Two qubits with YY coupling, and one mode with tilted coupling

With Pauli matrices X, Y, Z and an untruncated oscillator a, in units of a's quantum,
H = 0.25Z₁ + 0.5Z₂ − 0.5Y₁Y₂ + a†a + (0.8X₁ + 0.4Z₁)(a + a†).
Bound the ground energy E from below, by sums of squares and by constraints on the ground state's moments.

Bounds are rounded outwards (lower ones down, upper ones up). Gaps and percentages come from the printed numbers, unless stated otherwise.

H is real. A Ritz state with up to 10 quanta gives E ≤ −1.50674974, which is S ≈ 0.605 below the uncoupled level at −0.9014. Dropping the square A†A with A = 0.8X₁ + 0.4Z₁ + a leaves −0.8 + 0.25Z₁ + 0.5Z₂ − 0.5Y₁Y₂, so E ≥ −1.7014, a gap of 0.32 S.

Any other squares A†A may be dropped too, if what remains acts on the qubits alone. Letting A combine a, a† and qubit operators of the same symmetry gives −1.5380, closing 84% of that gap. Further terms in A, the best pair first, with the runners-up in brackets:
X₁a and X₁a†: −1.5133, 97% closed (in their place, the pair with X₁Z₂a would reach about −1.5146 and that with Z₂a −1.5193).
Z₂a and Z₂a†: −1.5089, 99% closed (in their place, the pair with X₁Z₂a would reach about −1.5089 and that with Y₁Y₂a −1.5118).

Pruned and rounded, such a certificate is H = R + Σ Qᵢⱼvᵢ†vⱼ, with Q positive semidefinite and given by its lower triangle:
v = (X₁, iY₁, Z₁, iY₂, iZ₁Y₂, a, a†, Z₂a, Z₂a†),
Q = [0.662; −0.064, 0.044; 0.309, 0, 0.17; −0.151, 0, −0.083, 0.041; −0.248, 0.014, −0.124, 0.061, 0.097; 0.4, −0.023, 0.2, −0.098, −0.155, 0.25; 0.4, −0.023, 0.2, −0.098, −0.155, 0.249, 0.25; −0.375, 0, −0.205, 0.1, 0.151, −0.243, −0.243, 0.25; 0.375, 0, 0.205, −0.1, −0.151, 0.243, 0.243, −0.249, 0.25].
Expanding reproduces H's terms with oscillators, for example:
X₁a: 0.4 + 0.4 = 0.8
Z₁a: 0.2 + 0.2 = 0.4
a†a: 0.25 + 0.25 + 0.25 + 0.25 = 1
iY₁a: 0.023 − 0.023 = 0
X₂a: 0.1 − 0.1 = 0
iY₂a: 0.098 − 0.098 = 0
X₁Z₂a: −0.375 + 0.375 = 0
Z₁X₂a: 0.151 − 0.151 = 0
iZ₁Y₂a: 0.155 − 0.155 = 0
Z₁Z₂a: −0.205 + 0.205 = 0
What remains is R = −1.514 + 0.014Z₂ − 0.004Y₁Y₂, whose lowest eigenvalue gives E ≥ −1.529. This short version closes 89% of the first gap.

Allowing every A that is linear in the oscillator is the same as minimizing ⟨H⟩ over moments of degree 2 with all ⟨A†A⟩ ≥ 0, and gives −1.5086. An eigenstate also has ⟨[H, O]⟩ = 0, which that optimum violates. Of the most violated cases, these four gain most, with shares from unrounded bounds:
[H, X₂a] = −0.8X₁X₂ − 0.4Z₁X₂ − X₂a + iY₂a + iY₁Z₂a has the mean −0.039. Imposed alone, it closes 49% of what is left.
[H, Z₁X₂a] = −0.4X₂ − 0.8iY₁X₂ − Z₁X₂a + iZ₁Y₂a − 1.6i(Y₁X₂a² + Y₁X₂a†a) has the mean −0.076. Imposed alone, it closes 44% of what is left.
[H, Y₁Y₂a] = −0.4iX₁Y₂ + 0.8iZ₁Y₂ − 0.5iX₁Y₂a − iY₁X₂a − Y₁Y₂a − 0.8i(X₁Y₂a² + X₁Y₂a†a) + 1.6i(Z₁Y₂a² + Z₁Y₂a†a) has the mean −0.079. Imposed alone, it closes 36% of what is left.
[H, X₁X₂a] = −0.8X₂ + 0.4iY₁X₂ − X₁X₂a + iX₁Y₂a + 0.5iY₁X₂a + 0.8i(Y₁X₂a² + Y₁X₂a†a) has the mean 0.044. Imposed alone, it closes 35% of what is left.
A ground state has ⟨O†[H, O]⟩ ≥ 0 as well, since O cannot lower its energy. One case limits the fourth moment:
O = a²: ⟨1.6X₁a†²a + 0.8Z₁a†²a + 2a†²a²⟩ ≤ 0.

In the table O runs over the products whose commutator fits the degree, and ⟨Oᵢ†[H, Oⱼ]⟩ is a positive matrix.
constraints | moments | lower bound | gap/S | time
degree 2: squares | 51 | −1.5086 | 0.0031 | 10 ms
and [H, O] | 51 | −1.506809 | 9.8e-5 | 10 ms
and O†[H, O] | 51 | −1.506763 | 2.2e-5 | 30 ms
degree 4: squares alone | 125 | −1.5086 | 0.0031 | 40 ms
and O†[H, O] for O = a² | 125 | −1.506831 | 1.3e-4 | 30 ms
and [H, O] | 125 | −1.50675034 | 9.9e-7 | 40 ms
and O†[H, O] | 125 | −1.50674993* | 3.1e-7 | 0.2 s
*Proved, but the solver was too inaccurate to tell whether these constraints give more.
Squares of degree 4 alone gain nothing, as their quartic terms cannot cancel. The solver's residuals are bounded with the ground state's ‖aᵏψ‖ ≤ 1.2ᵏ, which follows from taking those powers for O. Maximizing ⟨H⟩ under the last row's constraints gives E ≤ −1.5067496 with no trial state.

With ⟨H⟩ held below the Ritz bound, the sixth row encloses these moments of the equal mixture of ground states:
moment | first row's optimum (uncertified) | proved
⟨Z₁⟩ | −0.599 | [−0.5923, −0.5922]
⟨Z₂⟩ | −0.951 | [−0.9527, −0.9525]
⟨Y₁Y₂⟩ | 0.265 | [0.2723, 0.2724]
⟨X₁a⟩ | −0.674 | [−0.6680, −0.6679]
⟨Z₁a⟩ | −0.433 | [−0.4372, −0.4370]
⟨a²⟩ | 0.712 | [0.7091, 0.7092]
⟨a†a⟩ | 0.674 | [0.6721, 0.6722]